Free energy of the Ising model with couplings of both signs on the dice lattice with two types of bond

The infinite dice lattice has sites A, B and C in each cell (x,y). With a bare letter meaning cell 0, the bonds of type 1 are the translates of A–B, A–B(−1,0) and A–B(0,−1); those of type 2 are the translates of B–C, B–C(−1,0) and B–C(0,−1). Each site has a spin + or −, and δᵢⱼ is 1 for equal spins and 0 otherwise. The Boltzmann weight has a factor (3/2)^δᵢⱼ for each bond of type 1 and (2/5)^δᵢⱼ for each bond of type 2. Up to a shift of the energy's zero, that is H = −ΣJσᵢσⱼ with βJ₁ = 0.203 and βJ₂ = −0.458. Z sums these weights on a box of N sites with free boundaries. Bound p = lim (ln Z)/N, which is −βf per site.

Bounds are rounded outwards (lower ones down, upper ones up). Gaps and percentages come from the printed numbers.

Give the states +, − independent probabilities (1/4, 3/4) on A; (1/18, 17/18) on B; (11/12, 1/12) on C. By Gibbs–Bogoliubov, p is at least any state's entropy plus its mean log weight, here 0.3546 + (13/18) ln(3/2) + (7/54) ln(2/5), so p ≥ 0.5286.

Order the sites by y, then x, then letter, and write the weight as a product of one factor W per site, which depends on that site and on a few earlier ones, its shield. Summing over the last site turns its W into a number R(shield), and so on backwards, so each site multiplies Z by between min R and max R. Moving a positive factor from some sites in one W to their translates in another leaves p unchanged, and can make R more even. Each site is numbered 0, and its shield 1, 2, … is the first k of its list, but always includes those before the semicolon, with which it interacts.
A: B(−1,0), B(0,−1); C(−1,0), C(0,−1), C(1,−1), B(1,−1), C(2,−1), B(2,−1), C(−2,0), C(3,−1), B(3,−1)
B: A, C(−1,0), C(0,−1); C(1,−1), B(1,−1), C(2,−1), B(2,−1), C(−2,0), B(−1,0), C(3,−1), B(3,−1)
C: B; C(1,−1), C(2,−1), C(−1,0), B(2,−1), B(1,−1), C(3,−1), C(−2,0), B(3,−1), B(−1,0), C(4,−1)
Shield states are listed up to reversing all spins.

With nothing moved, only the sites that interact with site 0 matter.
A: W = (3/2)^(δ₀₁ + δ₀₂), so R(++) = 9/4 + 1 = 13/4, R(+−) = 2×3/2 = 3.
B: W = (3/2)^δ₀₁ · (2/5)^(δ₀₂ + δ₀₃), so R(+++) = 6/25 + 1 = 31/25, R(++−) = R(+−+) = 3/5 + 2/5 = 1, R(+−−) = 3/2 + 4/25 = 83/50.
C: W = (2/5)^δ₀₁, and R = 2/5 + 1 = 7/5 always.
Hence 3 × 1 × 7/5 ≤ e^(3p) ≤ 13/4 × 83/50 × 7/5, and 0.478 ≤ p ≤ 0.674.

At k = 2, move factors from 2,3 of B to 0,2 of C.
A: W = (3/2)^(δ₀₁ + δ₀₂), so R(++) = 9/4 + 1 = 13/4, R(+−) = 2×3/2 = 3.
B: W = (3/2)^δ₀₁ · (2/5)^(δ₀₂ + δ₀₃) · (3/4)^δ₂₃, so R(+++) = 9/50 + 3/4 = 93/100, R(++−) = R(+−+) = 3/5 + 2/5 = 1, R(+−−) = 9/8 + 3/25 = 249/200.
C: W = (2/5)^δ₀₁ · (4/3)^δ₀₂, so R(++) = 8/15 + 1 = 23/15, R(+−) = 2/5 + 4/3 = 26/15.
Hence 3 × 93/100 × 23/15 ≤ e^(3p) ≤ 13/4 × 249/200 × 26/15, and 0.484 ≤ p ≤ 0.650.

At k = 4, move factors from 1,2 of B to 0,3 of A; 1,3 of B to 0,4 of A; 2,3 of B to 0,2 of C; 2,4 of B to 0,3 of C; 3,4 of B to 4,0 of C and 1,2 of C to 0,4 of B.
A: W = (3/2)^(δ₀₁ + δ₀₂) · (7/8)^(δ₀₃ + δ₀₄), so R(++++) = 441/256 + 1 = 697/256, R(+++−) = R(++−+) = 63/32 + 7/8 = 91/32, R(++−−) = 9/4 + 49/64 = 193/64, R(+−++) = R(+−−−) = 147/128 + 3/2 = 339/128, R(+−+−) = R(+−−+) = 2×21/16 = 21/8.
B: W = (3/2)^δ₀₁ · (2/5)^(δ₀₂ + δ₀₃) · (8/7)^(−δ₀₄ + δ₁₂ + δ₁₃) · (7/10)^δ₂₃ · (20/21)^(δ₂₄ + δ₃₄), so R(++++) = 0.174 + 0.829 = 1.003, R(+++−) = 0.219 + 0.800 = 1.019, R(++−+) = R(+−++) = 0.5714 + 0.4354 ≈ 1.007, R(++−−) = R(+−+−) = 0.653 + 0.381 = 1.034, R(+−−+) = 0.919 + 0.112 = 1.031, R(+−−−) = 0.952 + 0.089 = 1.041.
C: W = (2/5)^δ₀₁ · (10/7)^δ₀₂ · (21/20)^(δ₀₃ + δ₀₄) · (8/7)^δ₁₂, so R(++++) = 0.720 + 1.143 = 1.863, R(+++−) = R(++−+) = 0.686 + 1.200 = 1.886, R(++−−) = 0.653 + 1.260 = 1.913, R(+−++) = 0.441 + 1.429 = 1.870, R(+−+−) = R(+−−+) = 0.420 + 1.500 = 1.920, R(+−−−) = 0.400 + 1.575 = 1.975.
Hence, rounding outwards, 21/8 × 1.003 × 1.862 ≤ e^(3p) ≤ 193/64 × 1.042 × 1.975, and 0.529 ≤ p ≤ 0.609.

Next, arbitrary moved factors are optimized for each side separately, the lower one by a local search. The upper bound is then the Markov entropy decomposition, which replaces the entropy per site by that of a site given its shield. Gaps are relative to Δ = p − 0.4377, the gain over uniformly random states, which is 0.134 at the midpoint of the best bounds.
k | shield states | p ≥ | p ≤ | gap/Δ | time
1 | 7 | 0.542 | 0.674 | 99% | 0.1 s
2 | 8 | 0.545 | 0.634 | 66% | 0.1 s
3 | 12 | 0.548 | 0.620 | 54% | 0.1 s
4 | 24 | 0.556 | 0.591 | 26% | 0.2 s
5 | 48 | 0.561 | 0.584 | 17% | 0.2 s
7 | 192 | 0.566 | 0.578 | 9.0% | 0.3 s
9 | 768 | 0.5687 | 0.5748 | 4.6% | 4 s
11 | 3,072 | 0.5701 | 0.5736 | 2.6% | 11 s

Adding C(0,−1) for A, C(1,−1) for B and C(−1,0) for C at k = 4 divides the gap by 2.1, while adding C(−1,0) for A and C(2,−1) for C at k = 3 removes 19% of it. The Bethe approximation, 0.5599, lies 7.6% of Δ below the best lower bound. At k = 7, the upper bound is 0.674 with nothing moved, no better with one-site factors, 0.579 with pairs, no better with triples and 0.578 with four-site factors, as with all factors.

The local distribution that attains the k = 11 upper bound has, uncertified, ⟨δᵢⱼ⟩ = 0.659 on type 1 and ⟨δᵢⱼ⟩ = 0.236 on type 2, against 0.722 and 0.130 in the product state. With the weight (2/5)^(δᵢⱼ) changed to w^(δᵢⱼ), the bounds on p are these.
w | product state ≥ | k = 7 ≥ | k = 7 ≤
1/6 | 0.494 | 0.4949 | 0.4964
1/4 | 0.500 | 0.5030 | 0.5109
1/3 | 0.512 | 0.528 | 0.543
2/5 | 0.528 | 0.566 | 0.578
1/2 | 0.569 | 0.6322 | 0.6367
3/5 | 0.640 | 0.6950 | 0.6971
3/4 | 0.752 | 0.7831 | 0.7843